The order of the low levels of H₇⁵⁺ (regular heptagon, R = 2 bohr)

Two electrons move in the continuum around fixed nuclei: H(1), H(2), H(3), H(4), H(5), H(6) and H(7) go round a regular heptagon of side R, where R = 2. In atomic units Ĥ = h₁ + h₂ + 1/r₁₂, with h = −∇²/2 − 1/r_H(1) − 1/r_H(2) − 1/r_H(3) − 1/r_H(4) − 1/r_H(5) − 1/r_H(6) − 1/r_H(7). Energies omit the nuclear repulsion, 7·1/2 + 7·1/3.604 + 7·1/4.494 ≈ 7.000. The point group is D7h, with H(1) at (2.30, 0, 0) and the others placed by symmetry. Levels are numbered 1¹A₁′, 2¹A₁′, … in each sector. How much of their order can be proved?

Bounds are rounded outwards (lower ones down, upper ones up). Gaps come from the printed numbers.

The states of h below −1.41 are counted by the eigenvalues above 1 of its Birman–Schwinger kernel. Expanding that in 980 Sturmians, with a bound on the rest, shows that eigenvalue number 15 is at most 0.956, so there are only 14: 3×a₁′ + 2×e₁′ + e₂′ + a₂″ + e₃′ + e₁″. Gaussian orbitals |i⟩ approximate those, and e₃′ more allow for correlation. Bounds on their residuals prove h ≥ Σ eᵢ|i⟩⟨i| − 1.41(1 − P), where P projects on all 16. These are the main ones used below, with their radius about the centre of charge and their e:

orbital | √⟨r²⟩ | e
1a₁′ | 2.12 | −2.8162
1e₁′ | 2.37 | −2.5887
1e₂′ | 2.60 | −2.2189
1a₂″ | 2.48 | −1.9286
2a₁′ | 2.5 | −1.9080
1e₃′ | 2.8 | −1.7826

Without repulsion a configuration has its bare energy, the sum of its e. A state with an electron outside P is only known to lie above −2.8162 − 1.41 = −4.2262, a ceiling on every bound from these orbitals. Bazley's projection restores part of the repulsion: by Cauchy–Schwarz, 1/r₁₂ is at least the operator that is (Q r₁₂ Q)⁻¹ on a set Q of configurations and 0 elsewhere, so that replacement lowers every level. Here Q holds all 256 products, and the true Ĥ in the same space gives upper bounds (36 s). Each gap is relative to the level's distance below the one-electron ion at −2.816.

level | leading configuration (uncertified) | its bare energy | lower | upper | gap
1¹A₁′ | (1a₁′)² 89% | −2.8162 − 2.8162 = −5.6324 | −5.249 | −5.240 | 0.37%
1³E₁′ | 1a₁′ 1e₁′ 98% | −2.8162 − 2.5887 = −5.4049 | −5.112 | −5.107 | 0.22%
1¹E₁′ | 1a₁′ 1e₁′ 88% | −2.8162 − 2.5887 = −5.4049 | −4.940 | −4.915 | 1.2%
1¹E₂′ | (1e₁′)² 73% | −2.5887 − 2.5887 = −5.1774 | −4.873 | −4.868 | 0.24%
1³A₂′ | (1e₁′)² 98% | −2.5887 − 2.5887 = −5.1774 | −4.848 | −4.839 | 0.44%
2¹A₁′ | (1e₁′)² 81% | −2.5887 − 2.5887 = −5.1774 | −4.728 | −4.689 | 2.1%
1³E₂′ | 1a₁′ 1e₂′ 98% | −2.8162 − 2.2189 = −5.0351 | −4.709 | −4.694 | 0.80%
2¹E₂′ | 1a₁′ 1e₂′ 65% | −2.8162 − 2.2189 = −5.0351 | −4.571 | −4.511 | 3.5%
1³E₃′ | 1e₁′ 1e₂′ 95% | −2.5887 − 2.2189 = −4.8076 | −4.556 | −4.549 | 0.40%
2³E₁′ | 1e₁′ 1e₂′ 97% | −2.5887 − 2.2189 = −4.8076 | −4.472 | −4.451 | 1.3%
1¹E₃′ | 1e₁′ 1e₂′ 59% | −2.5887 − 2.2189 = −4.8076 | −4.430 | −4.411 | 1.2%
1³A₂″ | 1a₁′ 1a₂″ 97% | −2.8162 − 1.9286 = −4.7448 | −4.424 | −4.405 | 1.2%
2¹E₁′ | 1e₁′ 1e₂′ 77% | −2.5887 − 2.2189 = −4.8076 | −4.405 | −4.350 | 3.6%
1³A₁′ | 1a₁′ 2a₁′ 98% | −2.8162 − 1.9080 = −4.7242 | −4.390 | −4.360 | 1.9%
1¹A₂″ | 1a₁′ 1a₂″ 93% | −2.8162 − 1.9286 = −4.7448 | −4.382 | −4.349 | 2.2%
3¹A₁′ | 1a₁′ 2a₁′ 88% | −2.8162 − 1.9080 = −4.7242 | −4.331 | −4.270 | 4.2%
2³E₃′ | 1a₁′ 1e₃′ 90% | −2.8162 − 1.7826 = −4.5988 | −4.273 | −4.245 | 2.0%

The same calculation puts every other level at −4.231 or above, so exactly 4·1 + 5·2 + 3·3 + 5·6 = 53 states lie lower, counting each level's spin and spatial degeneracy. The proved order is 1¹A₁′ < 1³E₁′ < 1¹E₁′ < 1¹E₂′ < 1³A₂′ < {2¹A₁′, 1³E₂′} < {2¹E₂′, 1³E₃′} < 2³E₁′ < {1¹E₃′, 1³A₂″, 2¹E₁′, 1³A₁′, 1¹A₂″} < {3¹A₁′, 2³E₃′}, with chains of overlapping enclosures in braces. Within braces, 1¹E₃′ lies below 2¹E₁′, 1³A₁′ and 1¹A₂″; 1³A₂″ lies below 1³A₁′ and 1¹A₂″.

Separate Temple–Lehmann bounds with correlated Gaussians narrow 1¹A₁′ to [−5.242298, −5.242132], 1³E₁′ to [−5.108293, −5.108031] and 1¹E₁′ to [−4.922359, −4.921544].

Where one configuration makes up at least half of both a triplet and a singlet of the same symmetry, the best of these enclosures test Hund's rule. The means are those of the pure configuration in each spin:

configuration | levels | ⟨r₁₂⟩ | ⟨1/r₁₂⟩ | singlet − triplet | lower level
1a₁′ 1e₁′ | 1³E₁′, 1¹E₁′ | 3.59, 2.27 | 0.309, 0.578 | [0.185672, 0.186749] | triplet
1a₁′ 1e₂′ | 1³E₂′, 2¹E₂′ | 3.19, 3.00 | 0.355, 0.484 | [0.123, 0.198] | triplet
1e₁′ 1e₂′ | 1³E₃′, 1¹E₃′ | 4.03, 2.44 | 0.272, 0.558 | [0.119, 0.145] | triplet
1e₁′ 1e₂′ | 2³E₁′, 2¹E₁′ | 3.27, 3.20 | 0.365, 0.465 | [0.046, 0.122] | triplet
1a₁′ 1a₂″ | 1³A₂″, 1¹A₂″ | 3.23, 2.87 | 0.355, 0.438 | [0.023, 0.075] | triplet
1a₁′ 2a₁′ | 1³A₁′, 3¹A₁′ | 3.06, 2.87 | 0.375, 0.494 | [0.029, 0.120] | triplet